Ground-state conditions on ⟨Z⟩ for the spin-1/2 XY model in a field on the square lattice, h = 1

Spins 1/2 with Pauli matrices X, Y, Z sit on the infinite square lattice. Its 2D cell has one site (A), and A(1,0) is A shifted by (1,0) cells. Each cell's two bonds are equivalent, with J = 1: A–A(1,0), A–A(0,1).
H = Σ J (XᵢXⱼ + YᵢYⱼ) − h Σ Zᵢ counts each bond once, with h = 1. Bound m, the mean of ⟨Z⟩ over the sites, from both sides, for every periodic state that has the least energy per site, e.

Bounds and ranges are rounded outwards (lower ends down, upper ends up), and a tiny safety margin can shift even round values. Widths and percentages come from the printed numbers.

Let t be the mean of ⟨XX + YY⟩ over the bonds and m that of ⟨Z⟩ over the sites. Then e = 2t − m. Averaged over spin rotations about z, a bond has ⟨XX⟩ = ⟨YY⟩ = t/2. A ground state is stationary, ⟨[H, O]⟩ = 0 for any local O. It is also stable, ⟨P†[H, P]⟩ ≥ 0, as no local operator P can lower its energy (Bratteli–Kishimoto–Robinson). Both conditions are linear in the state, so they survive averaging over symmetries.

Call A site 0 and its neighbours A(1,0), A(−1,0), A(0,1), A(0,−1) sites 1 to 4. Then
  [H, X₀]/2i = −Y₀ − Z₀Y₁ − Z₀Y₂ − Z₀Y₃ − Z₀Y₄
  [H, Y₀]/2i = X₀ + Z₀X₁ + Z₀X₂ + Z₀X₃ + Z₀X₄
For P = aX₀ + ibY₀, stability reads a²(m − 2t) + 2ab(−1) + b²(m − 2t) ≥ 0 for all real a and b. In particular a = ±b gives 2m − 4t − 2 ≥ 0 and 2m − 4t + 2 ≥ 0.

Any state bounds e from above. These repeat a unit along the given cell vectors, perhaps with commuting or disjoint gates on top, so that interval arithmetic can evaluate them on the infinite lattice.
optimized unit | repeated by | e ≤
two unentangled spins | (1,1) (1,−1) | −2.125 + 10⁻⁶
two spins with 4 commuting gates exp(−iθSᶻSᶻ), one a bond, in local axes | (1,1) (1,−1) | −2.2638
one 16-site cluster | (4,0) (0,4) | −2.2466
one 16-site cluster joined by three 4-site gates | (4,0) (0,4) | −2.2861

The matrix ⟨P†Q⟩ over any list of operators is positive semidefinite in every state. A ground state averaged over symmetries keeps its energy, so entries can be equated under translations and 8 point operations, and many vanish or coincide by spin symmetries and time reversal. Optimizing over the remaining entries, or moments, is a semidefinite program, whose dual certificate is verified in interval arithmetic. The list is centred on A, with 1 included, and reach is the sum of an operator's sites' distances from the centre, in bonds. This positivity uses X, Y, Z to reach 4 (123); H's own bond strings to reach 5 (72); other Pauli strings on bonds to reach 3 (112); products of spins two steps apart to reach 2 (126). Stability uses X, Y, Z to reach 4 (123); bond strings to reach 1 (36). The equations come from those short products O of two listed operators whose commutator needs no new moment. Each row minimizes and maximizes m, and also e where no trial energy is assumed.
row | constraints | moments | equations | m | width, of the possible 2 | e | seconds for m
1 | positivity, and e at most the unentangled state's | 565 | 0 | −0.103 to 0.518 | 31% | ≥ −2.3536 | 3
2 | positivity, and e at most the best trial state's | 565 | 0 | 0.036 to 0.372 | 17% | ≥ −2.3536 | 3
3 | positivity and stationarity, with no trial state | 565 | 12 | −1.000 to 1.000 | 100% | −2.3526 to 2.3526 | 1
4 | row 3, and stability for P on one site | 565 | 12 | −0.544 to 1.000 | 77% | −2.3526 to −0.9999 | 4
5 | row 3, and stability for sums of one-site operators | 604 | 12 | −0.241 to 0.677 | 46% | −2.3526 to −0.9999 | 3
6 | row 5, with bond strings in those sums | 824 | 39 | −0.071 to 0.644 | 36% | −2.3526 to −1.0100 | 3
7 | row 6 without stationarity | 824 | 0 | −0.077 to 0.644 | 36% | −2.3536 to −1.0099 | 3
8 | row 6, and e at most the best trial state's | 824 | 39 | 0.102 to 0.312 | 11% | ≥ −2.3526 | 4
9 | row 8 with longer lists | 2305 | 130 | 0.128 to 0.290 | 8.1% | ≥ −2.3355 | 30

Row 9 takes X, Y, Z to reach 5 (183); H's own bond strings to reach 7 (128); three-spin products to reach 2 (162) for positivity and X, Y, Z to reach 5 (183); bond strings to reach 3 (144) for stability. The trial energy alone (row 2) leaves a window of 0.336, stability and stationarity alone (row 6) leave 0.715, and together (row 8) they leave 0.21. With no wavefunction at all, the conditions prove e ≤ −1.0100, which is weaker than even the unentangled state.

The rows' certificates aren't printed. Row 9 gives the best lower bound on e, and a trial state the best upper one. So −2.3355 ≤ e ≤ −2.2861, which is 0.1611 to 0.2105 below the unentangled state's −2.125. Diagonalizing 16 sites with periods (4,0) (0,4) gives an uncertified −2.3485, which the lower bound rules out for the infinite lattice.
The result is 0.128 ≤ m ≤ 0.290, from row 9. The unentangled state has 0.250, and the best trial state has 0.212. Row 8 also bounds other symmetry-averaged means:
mean | proved range
t | −1.103 to −0.987
XX on A–A(1,1) (2 steps apart) | 0.391 to 0.501
XX on A–A(2,0) (2 steps apart) | 0.341 to 0.502
XX on A–A(2,1) (3 steps apart) | −0.501 to −0.307
XX on A–A(3,0) (3 steps apart) | −0.548 to −0.215
XX on A–A(2,2) (4 steps apart) | 0.214 to 0.547

At other fields, row 6 needs no trial state to give:
h | m | e | width of e's range, relative to its lower end
0.25 | −0.288 to 0.447 | −2.2588 to −0.6019 | 73%
0.5 | −0.213 to 0.517 | −2.2774 to −0.6906 | 70%
0.75 | −0.141 to 0.582 | −2.3086 to −0.8280 | 64%
1.25 | 0.003 to 0.697 | −2.4096 to −1.2499 | 48%
1.5 | 0.081 to 0.732 | −2.4801 to −1.4999 | 40%
2 | 0.251 to 0.788 | −2.6621 to −1.9999 | 25%